Two proposed lower bounds for masses 1, 1 and 1 and charges −1, −1 and 5/4

In the 3D continuum (ħ = 1), three particles with masses 1, 1 and 1 and charges −1, −1 and 5/4 have
H = p₁²/2 + p₂²/2 + p₃²/2 + 1/r₁₂ − 5/(4r₁₃) − 5/(4r₂₃).
E is the bottom of the spectrum at zero total momentum, with no exchange symmetry imposed.
Test these claims.
(a) p₃² = (p₁ + p₂)² ≤ 2p₁² + 2p₂² decouples the particles, with masses 1/3 and 1/3. Dropping the repulsion, E ≥ −(1/3)·(5/4)²/2 − (1/3)·(5/4)²/2.
(b) Particle 1 has at least −25/64, and screens particle 2's attraction from 5/4 to 1/4, so E ≥ −25/64 − (1/2)·(1/4)²/2.

Final and intermediate bounds are rounded outwards (lower ones down, upper ones up) unless marked otherwise, with their coefficients rounded in the safe direction. The gap comes from the printed bounds.

1. A trial state. Any state's mean energy bounds E from above. Put r₁₂ = x + y, r₁₃ = x + z, r₂₃ = y + z, with volume r₁₂r₁₃r₂₃ dx dy dz. For the weight exp(−αx − βy − γz), let Π = αβγ. In units of 1/Π³, the overlap (the integral of 1) is 2(α + β + γ)(αβ + αγ + βγ) − 4Π, and the integral of 1/r₁₂ is 2α²β² + (α + β + γ)Π. By parts, ψ = e^(−F) has ⟨p²⟩ = ⟨∇²F⟩/2. Between two exponentials with exponents a, b and a′, b′ at a particle, its p² gives (a + b)(a′ + b′) − (ab′ + a′b)(1 − cos θ), with θ the angle there, and the integral of 1 − cos θ₁ is 4α²(β + γ). Take ψ = φ + χ, with φ = exp(−2r₁₃ − r₂₃) and χ = exp(−r₁₃ − 2r₂₃).
φ² has (α, β, γ) = (4, 2, 6), Π = 48 and overlap 2·12·44 − 4·48 = 864. 1/r₁₂ gives 2·8² + 576 = 704, 1/r₁₃ gives 2·24² + 576 = 1728 and 1/r₂₃ gives 2·12² + 576 = 864.
Then p₁² gives 2·1728 = 3456, p₂² gives 864 and p₃² gives 2·1728 + 864 = 4320. The kinetic energy is (1/2)·3456 + (1/2)·864 + (1/2)·4320 = 4320 and the net attraction is −704 + (5/4)·1728 + (5/4)·864 = 2536.
φχ has (α, β, γ) = (3, 3, 6), Π = 54 and overlap 2·12·45 − 4·54 = 864. 1/r₁₂ gives 2·9² + 648 = 810, 1/r₁₃ gives 2·18² + 648 = 1296 and 1/r₂₃ gives 2·18² + 648 = 1296. The three 1 − cos θ give 324, 324 and 864.
Then p₁² gives 2·864 = 1728, p₂² gives 2·864 = 1728 and p₃² gives 9·864 − 5·864 = 3456. The kinetic energy is (1/2)·1728 + (1/2)·1728 + (1/2)·3456 = 3456 and the net attraction is −810 + (5/4)·1296 + (5/4)·1296 = 2430.
χ² mirrors φ², so φχ counts with the relative weight (8/9)³ = 512/729. The sums are about 1470.81 for the norm, 6747.26 for the kinetic energy and 4242.67 for the attraction.
Multiplying the exponents by λ gives ⟨H⟩ ≤ 4.5875λ² − 2.8845λ. At λ ≈ 0.3144, E ≤ −2.8845²/(4·4.5875) ≤ −0.4534.

2. A bound that holds. Dropping p₃²/2 leaves the masses 1 and 1 around a fixed centre. Without 1/r₁₂ the ground state is exp(−5r₁₃/4 − 5r₂₃/4), at −25/32 − 25/32 = −25/16, and the next level is 75/128 higher. The bare ground state has ⟨r₁₂⟩ = 35/(16·(5/4)) = 7/4, so by Cauchy–Schwarz 1/r₁₂ is at least 1/(7/4) times its projector. That lifts this one state and leaves the next level where it is.
E ≥ −25/16 + min(1/(7/4), 75/128) = −111/112 ≥ −0.9911.

3. The claims.
(a) comes to about −0.5208, which the bounds here don't decide. The argument fails. That raises the kinetic energy, where a lower bound has to lower it.
(b) comes to −0.4063 (rounded down), and is false: the trial state lies at least 0.0471 below it. By Newton's theorem 1/r₂₃ is the most that a spherical cloud can repel, so this is an upper bound.

Result: −0.9911 ≤ E ≤ −0.4534. The gap is 119% of the trial state's total binding, 0.4534.